Grand potential of free fermions on a three-dimensional net with coordination 5 and 7 at T = 1/2

The infinite net has sites A, B, C and D in each cell (r₁,r₂,r₃). The bonds are A–B, A–B(−1,0,0), A–B(0,1,0), A–C, A–C(0,1,0), A–D(0,0,−1), A–D(0,−1,−1), B–D, B–D(0,−1,0), C–D, C–D(−1,0,0), C–D(0,−1,0) and their translates, where a bare letter means cell 0. Spinless fermions hop with the one-particle matrix h, whose elements are −1 on every bond, at zero chemical potential. With Boltzmann's constant 1, bound W = −T ln 2 − Ω, where Ω is the grand potential per site.

Bounds are rounded outwards (lower ones down, upper ones up), and the gaps between them come from the printed numbers. The factor by which the site weights grow is rounded up to a multiple of 1/2.

Over h's eigenvalues ε, Ω = ⟨ε⟩/2 − T⟨ln 2cosh(ε/2T)⟩. So W is the mean of g(x) = (1/2) ln cosh(√x) over the spectrum of x = h². As a sum of T ln(1 + x/ν²) over Matsubara frequencies ν, g has derivatives of alternating sign. The absolute entries of h map the site weights (5, 4, 4, 5) to (30, 25, 25, 30), at most 13/2 times as much, so x ≤ 169/4.

Summing the squares in a row of hᵏ gives the diagonal of h²ᵏ.
At A and D, h²: 7×1² = 7; h⁴: 7² + 4² + 2×3² + 5×2² + 12×1² = 115; h⁶: 18² + 5×17² + 12² + 7² + 5×6² + 8×5² + 2×4² + 8×3² + 7×2² + 15×1² = 2489.
At B and C, h²: 5×1² = 5; h⁴: 5² + 4² + 7×2² + 12×1² = 81; h⁶: 18² + 3×17² + 12² + 7² + 6² + 6×5² + 2×4² + 10×3² + 5×2² + 23×1² = 1735.

For k = 0, 1, …, the moments mₖ = ⟨xᵏ⟩ begin 1, 6, 98, 2112, 52014, 1392576, 39484934, 1166763828. The means of (169/4 − x)xᵏ begin 145/4, 311/2, 4057/2, 37218, 1610031/2, 19351402.

A Gauss, Radau or Lobatto rule replaces the spectrum by a few weighted nodes with the same moments up to order K, fixing none, one or both ends of x's range as nodes. The others are the roots of a polynomial that is orthogonal under the weight which vanishes at those ends. The rule integrates a Hermite interpolant of g, whose remainder has one sign, so rules with a node at 0 give lower bounds and the others upper bounds.
K = 1: Lobatto gives (145/169) g(0) + (24/169) g(169/4), so W ≥ 0.412.
   Gauss gives g(6), so W ≤ 0.882.
K = 2: Radau gives (31/49) g(0) + (18/49) g(49/3), so W ≥ 0.615.
   Radau gives 0.9549 g(622/145) + 0.04506 g(169/4) ≈ 0.6655 + 0.1308, so W ≤ 0.797.
K = 3: Lobatto gives 0.57585 g(0) + 0.40816 g(4057/311) + 0.015990 g(169/4) ≈ 0 + 0.596 + 0.046, so W ≥ 0.642.
   Gauss, from the roots of 31x² − 762x + 1534, gives 0.8121 g(2.212) + 0.1879 g(22.37) ≈ 0.343 + 0.379, so W ≤ 0.722.
K = 4: Radau, from the roots of 767x² − 26277x + 159207, gives 0.4818 g(0) + 0.41428 g(7.8638) + 0.10389 g(26.396) ≈ 0 + 0.43805 + 0.23087, so W ≥ 0.668.
   Radau, from the roots of 394823x² − 8269766x + 13380694, gives 0.7657 g(1.767) + 0.22763 g(19.178) + 0.006657 g(169/4) ≈ 0.2695 + 0.4196 + 0.0193, so W ≤ 0.709.
K = 5: Lobatto, from the roots of x² − 29.704x + 148.15, gives 0.4441 g(0) + 0.4140 g(6.341) + 0.1388 g(23.36) + 0.003136 g(169/4) ≈ 0 + 0.379 + 0.287 + 0.009, so W ≥ 0.675.
   Gauss, from the roots of 76711x³ − 3387498x² + 34590045x − 37579098, gives 0.6878 g(1.231) + 0.2539 g(13.55) + 0.05833 g(29.38) ≈ 0.179 + 0.379 + 0.138, so W ≤ 0.696.

Gaps are relative to the last row's midpoint, W ≈ 0.688, and some odd K are skipped.
K | W ≥ | W ≤ | gap/W
6 | 0.682 | 0.694 | 1.7%
7 | 0.6844 | 0.6901 | 0.83%
8 | 0.6863 | 0.6894 | 0.45%
10 | 0.68738 | 0.68828 | 0.13%
12 | 0.68768 | 0.68797 | 0.042%
14 | 0.687778 | 0.687866 | 0.013%
These rules and 14 exact moments took 0.6 s. The high-temperature series begins 3/2 − 49/12 + 352/15 − 147373/840 ≈ −154.6, with growing terms. Over a range of T, K = 8 gives:
T | W ≥ | W ≤
2 | 0.327079 | 0.327080
1 | 0.515677 | 0.515731
1/2 | 0.6863 | 0.6894
1/4 | 0.799 | 0.820
1/8 | 0.860 | 0.903

Now reverse the hopping's sign on the bond C–D and its translates.
At A, h²: 7×1² = 7; h⁴: 7² + 2×3² + 4×2² + 12×1² = 95; h⁶: 3×15² + 2×13² + 2×12² + 7² + 2×5² + 2×4² + 9×3² + 9×2² + 20×1² = 1569.
At B, h²: 5×1² = 5; h⁴: 5² + 7×2² + 12×1² = 65; h⁶: 15² + 2×13² + 2×12² + 7² + 2×5² + 9×3² + 7×2² + 28×1² = 1087.
At C, h²: 5×1² = 5; h⁴: 5² + 4×2² + 12×1² = 53; h⁶: 13² + 2×12² + 11² + 5² + 6×3² + 7×2² + 34×1² = 719.
At D, h²: 7×1² = 7; h⁴: 7² + 5×2² + 14×1² = 83; h⁶: 2×15² + 13² + 2×12² + 11² + 5² + 2×4² + 10×3² + 9×2² + 22×1² = 1233.
The moments become 1, 6, 74, 1152, 20518, 401326, …, first differing at m₂. With the same K for both models, it takes K = 4 to prove that this lowers Ω, by W ≥ 0.727 against the old bound, W ≤ 0.709.